Bounds on He₃⁴⁺ (equilateral triangle, R = 2 bohr) carried over from other molecules

Two electrons move in the continuum around fixed nuclei: He(1), He(2) and He(3) form an equilateral triangle of side R, where R = 2. In atomic units Ĥ = h₁ + h₂ + 1/r₁₂, with h = −∇²/2 − 2/r_He(1) − 2/r_He(2) − 2/r_He(3). Energies omit the nuclear repulsion, 3·4/2 = 6. The point group is D3h, with He(1) at (1.15, 0, 0), He(2) at (−0.58, 1.00, 0) and He(3) at (−0.58, −1.00, 0). How well do certified results for other charges and sizes bound the energy E of its lowest singlet and triplet, with no new integral?

Bounds are rounded outwards (lower ones down, upper ones up), with L/κ and its weighted sum rounded down. Percentages come from the printed numbers.

Let another molecule have the certified lower bound L, and fit on some of these centres when enlarged κ times. Scaling gives κT − ΣZ/r + 1/r₁₂ ≥ L/κ with its charges Z, where T is the kinetic energy. Averaging over equivalent placings shares those charges out. From a library of solved molecules of comparable charge and size, a linear program picks some, with weights w that use no more repulsion than Ĥ has (Σw ≤ 1), and leave a share t = 1 − Σwκ ≥ 0 of T. If charges totalling z are still missing, they and tT are bounded like a hydrogenic atom, which costs z²/t for singlets and 5z²/(8t) for triplets. Then E is at least Σ wL/κ less that cost. Each row names a molecule, its charges and the centres that it is put on, and κ is the first two centres' distance here over that in the molecule (rounded up if irrational).

singlets of diatomics | L | κ | Z at He(1) | L/κ | w
Li₂⁴⁺ (3, 3) on He(1), He(2) | −11.539 | 2/2 = 1 | 2 | −11.539 | 1
weighted sum |  | 1 | 2 | −11.5390 | 1

No charge is missing, so E ≥ −11.5390.

singlets of up to three centres | L | κ | Z at He(1) | L/κ | w
Li₃⁷⁺ (3, 3, 3) on He(1), He(2), He(3) | −25.817 | 2/0.8 = 2.5 | 3 | −10.327 | 2/21
Li₃⁷⁺ (3, 3, 3) on He(1), He(2), He(3) | −17.318 | 2/1.5 = 4/3 | 3 | −12.989 | 4/7
weighted sum |  | 1 | 2 | −8.4059 | 2/3

No charge is missing, so E ≥ −8.4059. From above, the library's best singlet trial function for this shape, that of Li₃⁷⁺ (3, 3, 3) on He(1), He(2), He(3), with κ = 4/3, has T ≤ 6.976, 1/r₁₂ ≤ 0.903 and Σ1/r ≥ 2.799 at He(1)/He(2)/He(3), so E ≤ 6.976/(4/3)² + (0.903 − 6·2.799)/(4/3) ≤ −7.994.

triplets of diatomics | L | κ | Z at He(1) | L/κ | w
Li₂⁴⁺ (3, 3) on He(1), He(2) | −11.508 | 2/2 = 1 | 2 | −11.508 | 1
weighted sum |  | 1 | 2 | −11.5080 | 1

No charge is missing, so E ≥ −11.5080.

triplets of up to three centres | L | κ | Z at He(1) | L/κ | w
Li₃⁷⁺ (3, 3, 3) on He(1), He(2), He(3) | −22.335 | 2/0.8 = 2.5 | 3 | −8.934 | 2/21
Li₃⁷⁺ (3, 3, 3) on He(1), He(2), He(3) | −16.639 | 2/1.5 = 4/3 | 3 | −12.480 | 4/7
weighted sum |  | 1 | 2 | −7.9823 | 2/3

No charge is missing, so E ≥ −7.9823. From above, the library's best triplet trial function for this shape, that of Li₃⁷⁺ (3, 3, 3) on He(1), He(2), He(3), with κ = 4/3, has T ≤ 8.895, 1/r₁₂ ≤ 0.708 and Σ1/r ≥ 2.915 at He(1)/He(2)/He(3), so E ≤ 8.895/(4/3)² + (0.708 − 6·2.915)/(4/3) ≤ −7.583.

Solving this system directly shows the losses. In brackets is each bound's distance from the direct upper bound, relative to the ionization energy (the ion's ground energy, from a separate trial function, less this level's upper bound: −4.389 + 8.048 = 3.659 for ¹A₁′, −4.389 + 7.642 = 3.253 for ³E′):

spin | direct enclosure | direct, without electron repulsion | carried lower bounds | carried upper bound
singlet | [−8.0482249, −8.0482108] | −8.778 (20%) | −11.5390 (95%), −8.4059 (9.8%) | −7.994 (1.5%)
triplet | [−7.64217729, −7.64217214] | −8.173 (16%) | −11.5080 (119%), −7.9823 (10%) | −7.583 (1.8%)

The carried bounds alone put the triplet at least 0.0117 above the singlet.